The 5gγ level of NaHe¹²⁺ at R = 2.5 bohr

An electron in ℝ³ has H = −½Δ − 11/r_A − 2/r_B in atomic units, with A and B fixed 2.5 apart. In ξ = (r_A+r_B)/2.5 and η = (r_B−r_A)/2.5, 5gγ has axial angular momentum m = 4, no node in ξ and no node in η. We enclose the 5gγ eigenvalue E.

Bounds are rounded outwards (lower ones down, upper ones up). Gaps and percentages come from the printed numbers, unless stated otherwise.

At R = 0 the level is the 5g state of charge 13, at −169/50. At large R, 5gγ becomes A's n = 5 parabolic state with n₁ = 0, n₂ = 0, at −121/50.

With E = −(8/25)p², 2r_Ar_B(H−E) splits into
X = −∂(ξ²−1)∂ + 16/(ξ²−1) + p²(ξ²−1) − 32.5ξ on ξ > 1 and Y = −∂(1−η²)∂ + 16/(1−η²) + p²(1−η²) − 22.5η on |η| < 1.
Let α be X's lowest eigenvalue, and β Y's lowest. Both grow with p, and they cancel at the p of 5gγ. So any p and λ with α ≥ λ ≥ −β prove E ≥ −(8/25)p², and the reverse inequalities prove the reverse.

For a lower bound take p = 3.09 and λ = −23.5, and put ν = 32.5/2p = 1625/309 and x = 6.18(ξ−1). Expand in Laguerre functions, f = x² e^(−x/2) Σ cₖLₖ⁽⁴⁾(x), whose squared norms go as the binomials C(k+4,4). X is the diagonal 12.36(k+5/2) − ν(ν−1) − 32.5, plus D†D with D = x d/dx + x/2 − 1316/309, minus 49.44/(x+12.36). D†D is a sum of squares that link neighbouring k. The last term is −4 plus more squares, since f²x/(x+12.36) is the minimum of (f−d)² + xd²/12.36 over a second series d with coefficients dₖ. Dropping the squares that reach k ≥ 3 can only lower X + 23.5. It leaves a diagonal tail ≥ 32.5 and this form, exact in the proof and rounded here:
−4.497c₀² + 39.31c₁² + 303.3c₂² + (2.259c₀ + 5c₁)² + 5(1.259c₁ + 6c₂)² + 4(c₀ − d₀)² + 20(c₁ − d₁)² + 60(c₂ − d₂)² + 1.618(d₀ − d₁)² + 9.709(d₁ − d₂)².
Gaussian elimination, here and below on the exact form, gives the pivots 5.62 (d₀), 1.76 (c₀), 30.1 (d₁), 14.4 (c₁), 65.4 (d₂), 407 (c₂). Each negative one counts an eigenvalue under λ, and with no negative pivot, α ≥ −23.5.

On series Σ (2l+1)uₗPₗ⁽⁴⁾(η) of associated Legendre functions, Y − 23.5 has the form Σ C(l+4,8)[(2l+1)(l²+l−46)uₗ² + 22.5(l+5)(uₗ−uₗ₊₁)² + 9.5481(l+5)(l+6)(uₗ−uₗ₊₂)²/(2l+3)]. Dropping the squares that reach l ≥ 10 leaves a tail ≥ 64 and this symmetric 6×6 band matrix:
l | diagonal | to l+1 | to l+2 | pivot
4 | 46.62 | −202.5 | −78.12 | 46.6
5 | 1371 | −2025 | −727.1 | 491
6 | 14682 | −11138 | −3781 | 3167
7 | 95622 | −44550 | −14457 | 26885
8 | 411909 | −144788 | – | 264294
9 | 1.235×10⁶ | – | – | 1.11×10⁶
With no negative pivot, β ≥ 23.5 and E ≥ −(8/25)(3.09)² ≥ −3.056.

For an upper bound keep every square, but set the coefficients with k ≥ 3 or l ≥ 10 to zero, which can only raise α and β. At p = 3.07, λ = −23.5 and ν = 1625/307, X + 23.5 gives
−5.024c₀² + 36.28c₁² + 293.0c₂² + (2.293c₀ + 5c₁)² + 5(1.293c₁ + 6c₂)² + 15(0.2932c₂)² + 4(c₀ − d₀)² + 20(c₁ − d₁)² + 60(c₂ − d₂)² + 1.629(d₀ − d₁)² + 9.772(d₁ − d₂)² + 34.20d₂²,
which is about −2.7 at (d₀, c₀, d₁, c₁, d₂, c₂) = (5, 7, 0, −1, 0, 0), so α < −23.5. Y − 23.5 gives Σ C(l+4,8)[(2l+1)(l²+l−46)uₗ² + 22.5(l+5)(uₗ−uₗ₊₁)² + 9.4249(l+5)(l+6)(uₗ−uₗ₊₂)²/(2l+3)], which is about −326667 at (u₄, u₅, u₆, u₇, u₈, u₉) = (1000, 212, 40, 7, 1, 0). So β < 23.5 and E < −3.015.

Keeping N Laguerre and L Legendre terms, and tuning p, gives these bounds on E. The spreads are the distances between the two bounds on α, and on β, at the true p.
N | L | α spread | β spread | lower | upper | gap/(−E) | time
0 | 0 | – | – | −7.18 | none | – | 5 ms
2 | 2 | 0.2 | 19 | −5.28 | −2.92 | 78% | 7 ms
2 | 4 | 0.2 | 1 | −3.15 | −3.02 | 4.3% | 6 ms
3 | 6 | 0.0001 | 0.005 | −3.03225 | −3.03186 | 0.013% | 6 ms
3 | 8 | 0.0001 | 9×10⁻⁶ | −3.031888 | −3.031876 | 0.00040% | 8 ms
4 | 8 | 5×10⁻⁷ | 9×10⁻⁶ | −3.03187993 | −3.03187923 | 2.3×10⁻⁵% | 7 ms
4 | 10 | 5×10⁻⁷ | 6×10⁻⁹ | −3.031879283 | −3.031879247 | 1.2×10⁻⁶% | 7 ms
The first row, with no squares, solves 10p + 16.25/p − 264.0625/p² = 39. With long cuts but one whole group of squares omitted, the bound is −4.60 without 22.5(1−η) (52% too low), −3.86 without p²(1−η²) (27% too low), −3.28 without D†D (8.2% too low) and −3.14 without the differences of the dₖ (3.6% too low).

Uncertified, the eigenfunctions of X and Y for 5gγ have ⟨ξ⟩ = 2.065, ⟨ξ²⟩ = 4.466, ⟨η⟩ = 0.388 and ⟨η²⟩ = 0.213. So ⟨1/r_A⟩ = (4/5)(2.065 + 0.388)/(4.466 − 0.213) = 0.461, ⟨1/r_B⟩ = (4/5)(2.065 − 0.388)/(4.466 − 0.213) = 0.315. Their unrounded values give ⟨−½Δ⟩ = 2.67 and, by the virial theorem, dE/dR = 0.14.

Changing B's charge at R = 2.5, cuts that reach a gap of 0.01% before rounding give:
Z_B | p | N | L | E
0 | 2.8 | 3 | 7 | [−2.4201, −2.4199]
0.5 | 2.8 | 3 | 7 | [−2.5695, −2.5694]
1 | 2.9 | 3 | 7 | [−2.7213, −2.7212]
1.5 | 3.0 | 3 | 7 | [−2.8755, −2.8754]
2 | 3.1 | 3 | 7 | [−3.0320, −3.0318]
2.5 | 3.2 | 3 | 7 | [−3.1908, −3.1906]
3 | 3.2 | 3 | 7 | [−3.3520, −3.3518]
The lowest m = 4 level is concave in Z_B, with slope −⟨1/r_B⟩, so the chords beside 2 prove 0.312 ≤ ⟨1/r_B⟩ ≤ 0.318.